One electron on the bare nuclei of CClF₃ (SMILES FC(F)(F)Cl)

The 5 nuclei of CClF₃ are fixed by this idealized Z-matrix, in bohr and degrees:
F1
C2 F1 2.56
F3 C2 2.56 F1 107.7
F4 C2 2.56 F1 107.7 F3 −116
Cl5 C2 3.31 F1 111.2 F3 122
One nonrelativistic electron in ℝ³ has H = −½Δ − Σ Zᵢ/rᵢ in atomic units. We enclose the deepest levels of this ion, CClF₃⁴⁹⁺.

Bounds are rounded outwards (lower ones down, upper ones up). Percentages come from the printed numbers.

Near a nucleus Z, the other 4 attract by Φ + U₁ + U₂ + …, where the multipole Uₗ has the angular mean square (Mₗrˡ)²/(2l+1), so M₁ is the field. Its 1s level should be near e = −Z²/2 − Φ. Distances are shown rounded, but all sums use them unrounded.
F1: Φ = 6/2.56 + 2×9/4.13 + 17/4.86 ≈ 10.194, so e ≈ −50.694. The fields, 0.92 from C2, 0.72 from Cl5, 0.53 from F3 and 0.53 from F4, combine to M₁ = 2.33; M₂ = 0.538 and M₃ = 0.147.
F3 and F4: Φ = 9/4.13 + 6/2.56 + 9/4.14 + 17/4.86 ≈ 10.194, so e ≈ −50.694. The fields at F3, 0.92 from C2, 0.72 from Cl5, 0.53 from F1 and 0.53 from F4, combine to M₁ = 2.33; M₂ = 0.538 and M₃ = 0.147.
Cl5: Φ = 3×9/4.86 + 6/3.31 ≈ 7.367, so e ≈ −151.867. The fields, 0.55 from C2, 0.38 from F3, 0.38 from F4 and 0.38 from F1, combine to M₁ = 1.54; M₂ = 0.315 and M₃ = 0.067.

Cutting space into disjoint balls and their exterior, with Neumann conditions, lowers every level. For a nucleus alone in a ball of radius d, the slopes of hydrogen's regular s and p solutions at Zd give floors, in units of Z²: Cl (d = 0.9) has its first two levels above −0.501×289 and −0.126×289; F (d = 1) has its first two levels above −0.501×81 and −0.149×81; C (d = 0.7) has no level under −0.522×36. In Cl5's ball the others attract by at most Σ Z/(distance − 0.9) ≈ 3×9/3.96 + 6/2.41, which rounds up to 9.4. The exterior's potential is harmonic, so it is lowest on some ball's surface. For each ball, here are that attraction, the floors under its first two levels, and the floor under the potential on its surface.
ball | others | first | second | surface
F1, F3, F4 | 14.0 | −54.6 | −26.1 | −23.0
C2 | 21.1 | −39.9 | – | −29.7
Cl5 | 9.4 | −154.2 | −45.9 | −28.3
So at most 4 levels lie under ρ = −45.9, set by Cl5's second level, and the ground energy is at least −154.2, against −1250 for the united atom. The balls tried give no ρ a full hartree above the 1s levels of C, so those aren't enclosed.

With that count, Temple's lower bound lies about σ²/(−45.9 − e) under the energy of a trial function with variance σ². A plain 1s has σ² ≈ M₁²/Z² + 9M₂²/2Z⁴ + 45M₃²/Z⁶. The factor 1 + Σ Uₗ(1/(lZ²) + r/((l+1)Z)), over l ≤ L, cancels those multipoles and gains about 9M₁²/4Z⁴ + 15M₂²/2Z⁶ + 525M₃²/8Z⁸.
F1: σ² ≈ 2.33²/81 + 0.538²/1458 + 0.147²/11810 ≈ 0.067, and with every remainder bounded it is at most 0.067, costing 0.067/4.79 = 0.014. Polarizing gains 0.0019 + 4.1×10⁻⁶ + 3.3×10⁻⁸, and leaves σ² ≤ 0.00032, 2.9×10⁻⁵, 2.6×10⁻⁵ for L = 1, 2, 3.
F3 and F4: σ² ≈ 2.33²/81 + 0.538²/1458 + 0.147²/11810 ≈ 0.067, and with every remainder bounded it is at most 0.067, costing 0.067/4.79 = 0.014. Polarizing gains 0.0019 + 4.1×10⁻⁶ + 3.3×10⁻⁸, and leaves σ² ≤ 0.00032, 2.9×10⁻⁵, 2.6×10⁻⁵ for L = 1, 2, 3.
Cl5: σ² ≈ 1.54²/289 + 0.315²/18560 + 0.067²/536390 ≈ 0.0082, and with every remainder bounded it is at most 0.0083, costing 0.0083/106 = 7.8×10⁻⁵. Polarizing gains 6.4×10⁻⁵ + 3.1×10⁻⁸ + 4.2×10⁻¹¹, and leaves σ² ≤ 6.0×10⁻⁶, 4.0×10⁻⁸, 3.0×10⁻⁸ for L = 1, 2, 3.

Lehmann's method treats the 4 functions together: if (H−λ)(H−ρ) is negative on the span of m of them, m levels lie between λ and ρ. Terms between sites are bounded by Cauchy–Schwarz. This and Ritz's upper bounds take 0.3 s of interval arithmetic. The table has each level's enclosure without polarization, its widths before rounding as L grows, and the best enclosure.
level | near | L=0 | widths at L=1, 2, 3 | best | width/Φ
1 | Cl5 | [−151.867332, −151.867253] | 6×10⁻⁸, 3×10⁻¹⁰, 3×10⁻¹⁰ | [−151.867317185, −151.867317184] | 1×10⁻⁸%
2 | F1 | [−50.709, −50.694] | 7×10⁻⁵, 5×10⁻⁶, 5×10⁻⁶ | [−50.696029, −50.696023] | 6×10⁻⁵%
3 | F3/F4 | [−50.709, −50.694] | 7×10⁻⁵, 5×10⁻⁶, 5×10⁻⁶ | [−50.696008, −50.696002] | 6×10⁻⁵%
4 | F3/F4 | [−50.709, −50.694] | 7×10⁻⁵, 5×10⁻⁶, 5×10⁻⁶ | [−50.696008, −50.696002] | 6×10⁻⁵%

F3 and F4, 4.14 apart, have an element of H − e of at most 2×10⁻⁹ between their functions. Levels 3 and 4 aren't resolved, and differ by at most 6.0×10⁻⁶. Only the rounding of the Z-matrix makes Φ differ within {F1, F3, F4}, which symmetry would make equivalent. To more digits F1's e is in [−50.6941620, −50.6941619], so level 2 lies between 0.00186 and 0.00187 below it. The balls' −154.2 was 1.5% too low.